Hydrogen in a hard sphere with a cubic field and a magnetic field

In atomic units and without spin, H = ½(p + A)² − 1/r + 40(x⁴ + y⁴ + z⁴ − 3x²y² − 3y²z² − 3z²x²), with A = 5(−y, x, 0), in the continuum ball r < 1, with ψ = 0 at its wall. Enclose E, the lowest level with L_z ≡ 2 mod 4 and even parity in z. Levels are counted within that sector.

Bounds are rounded outwards (lower ones and floors down, upper ones up). Gaps come from the printed numbers.

Split off U = 40(x⁴ + y⁴ + z⁴ − 3x²y² − 3y²z² − 3z²x²) + 12.5(x² + y²), which is at least −80/3 in the ball. The rest, including 5L_z, separates, and local energies bound its first levels:
level | orbital (m) | at least | with U = −80/3
1 | 3d (−2) | 4.96 | −21.71
2 | 5g (−2) | 22.03 | −4.64
3 | 7i (−6) | 23.91 | −2.76
4 | 3d (2) | 24.96 | −1.71
5 | 4d (−2) | 29.31 | 2.64
6 | 5g (2) | 42.03 | 15.36
7 | 7i (−2) | 43.91 | 17.24
8 | 4d (2) | 49.31 | 22.64
9 | 9l (−6) | 50.50 | 23.83
10 | 6g (−2) | 56.75 | 30.08

Try f = r²(1 − r)Y(2, −2), where Y(ℓ, m) are normalized spherical harmonics with Condon–Shortley signs.
  (x⁴ + y⁴ + z⁴ − 3x²y² − 3y²z² − 3z²x²)Y(2, −2) = r⁴[(5/21)Y(2, 2) + (1/21)Y(2, −2) − (10√3/231)Y(4, 2) − (10√3/77)Y(4, −2) + (0.011231)Y(6, 2) + (5√182/429)Y(6, −2) + (5√10010/2002)Y(6, −6)], and ⟨r⁴⟩ = 42/143.
  (x² + y²)Y(2, −2) = r²[(6/7)Y(2, −2) − (2√3/21)Y(4, −2)], and ⟨r²⟩ = 28/55.
With ⟨½p²⟩ = 18 and ⟨1/r⟩ = 3/2, E ≤ 18 − 1.5 − 10 + 80/143 + 60/11 ≤ 12.52, and the variance is 222.8. Temple's bound E ≥ ⟨H⟩ − variance/(ρ − ⟨H⟩) needs a floor ρ under level 2 but above ⟨H⟩, and −4.64 is too low.

To raise it, replace U by sU − (80/3)(1 − s), so that every level rises with s. A floor ρ for one level then stays valid at larger s. There, each negative root of (H − ρ)v = μ(H − ρ)²v in a basis gives a floor ρ + 1/μ for one of the levels below (Lehmann). With 200 polynomials, and each s chosen beforehand from their Ritz values:
s | floor used | new floors, from level 1 | seconds, given the matrices
0.2 | 30.08 for level 10 | −15.42, 1.18, 4.36, 4.59, 8.93, 21.20, 23.40, 28.86, 29.81 | 0.01
0.35 | 28.86 for level 8 | −10.78, 5.50, 9.25, 9.58, 13.75, 25.54, 27.99 | 0.01
0.4 | 27.99 for level 7 | −9.24, 6.93, 10.79, 11.28, 15.38, 26.99 | 0.01
0.7 | 26.99 for level 6 | −0.14, 15.49, 19.89, 21.16, 25.38 | 0.01
0.8 | 25.38 for level 5 | 2.85, 18.33, 22.88, 24.33 | 0.01
0.95 | 22.88 for level 3 | 7.31, 22.58 | 0.01
With ρ = 22.58 as the floor for level 2, the single function f gives about 12.514 − 222.8/10.07, so E ≥ −10. Four orthogonal functions, each normalized, do better:
function | row of H | row of H² | coefficient
r²(1 − r)Y(2, 2) | 32.51, 2.80, 1.74, −1.02 | 1279.97, 175.44, 219.29, −112.30 | −2
r²(1 − r)Y(2, −2) | 2.80, 12.51, 9.20, −4.18 | 175.44, 379.41, 941.98, −254.88 | 20
r²(1 − r)(r − 7/10)Y(2, −2) | 1.74, 9.20, 41.74, −3.19 | 219.29, 941.98, 3663.07, −406.78 | −5
r⁴(1 − r)Y(4, −2) | −1.02, −4.18, −3.19, 30.73 | −112.30, −254.88, −406.78, 1896.87 | 1
That mixture has ⟨H⟩ ≈ 4047.85/430 ≈ 9.414, ⟨H²⟩ ≈ 46633.9/430 ≈ 108.451 and variance 19.83, so 7.9 ≤ E ≤ 9.5.

Lehmann's lower bound is Temple's for the best mixture. Here it and Ritz's upper bound use polynomials in r, x, y and z that vanish at the wall, and Δ ≈ 15.2 is the distance to level 2.
degree | functions | Lehmann from 22.58 | Ritz | gap/Δ | seconds, given the matrices
3 | 2 | −7 | 13 | 1.3 | 0.003
4 | 4 | 7.8 | 9.7 | 0.13 | 0.003
5 | 8 | 8.1 | 9.2 | 0.072 | 0.003
6 | 12 | 8.52 | 9.06 | 0.036 | 0.004
7 | 20 | 8.57 | 8.91 | 0.022 | 0.004
9 | 40 | 8.752 | 8.800 | 0.0032 | 0.005
11 | 70 | 8.7834 | 8.7928 | 6.2e-4 | 0.007
13 | 112 | 8.79087 | 8.79157 | 4.6e-5 | 0.01
16 | 200 | 8.791500 | 8.791516 | 1.1e-6 | 0.03
The first floor, −4.64, is below E itself.

The best function has ⟨x⁴ + y⁴ + z⁴ − 3x²y² − 3y²z² − 3z²x²⟩ ≈ −0.0335 (f has 0.0140) and ⟨x² + y²⟩ ≈ 0.334 (f has 0.436), and its largest weights are 0.9509 on Y(2, −2), 0.0313 on Y(4, −2), 0.0087 on Y(6, −6), 0.0076 on Y(2, 2) and 0.0011 on Y(6, −2) (uncertified).

Scaling the applied fields:
factor | steps in s | level 2's floor before | after | lower | upper
0.1 | 1 | 13.29 | 16.06 | 14.0272 | 14.0273
0.3 | 1 | 9.96 | 18.49 | 12.3795 | 12.3796
0.7 | 5 | 3.29 | 24.09 | 9.9492 | 9.9493
1 | 6 | −4.64 | 22.58 | 8.7915 | 8.7916
At factor 1.3 no bound was found.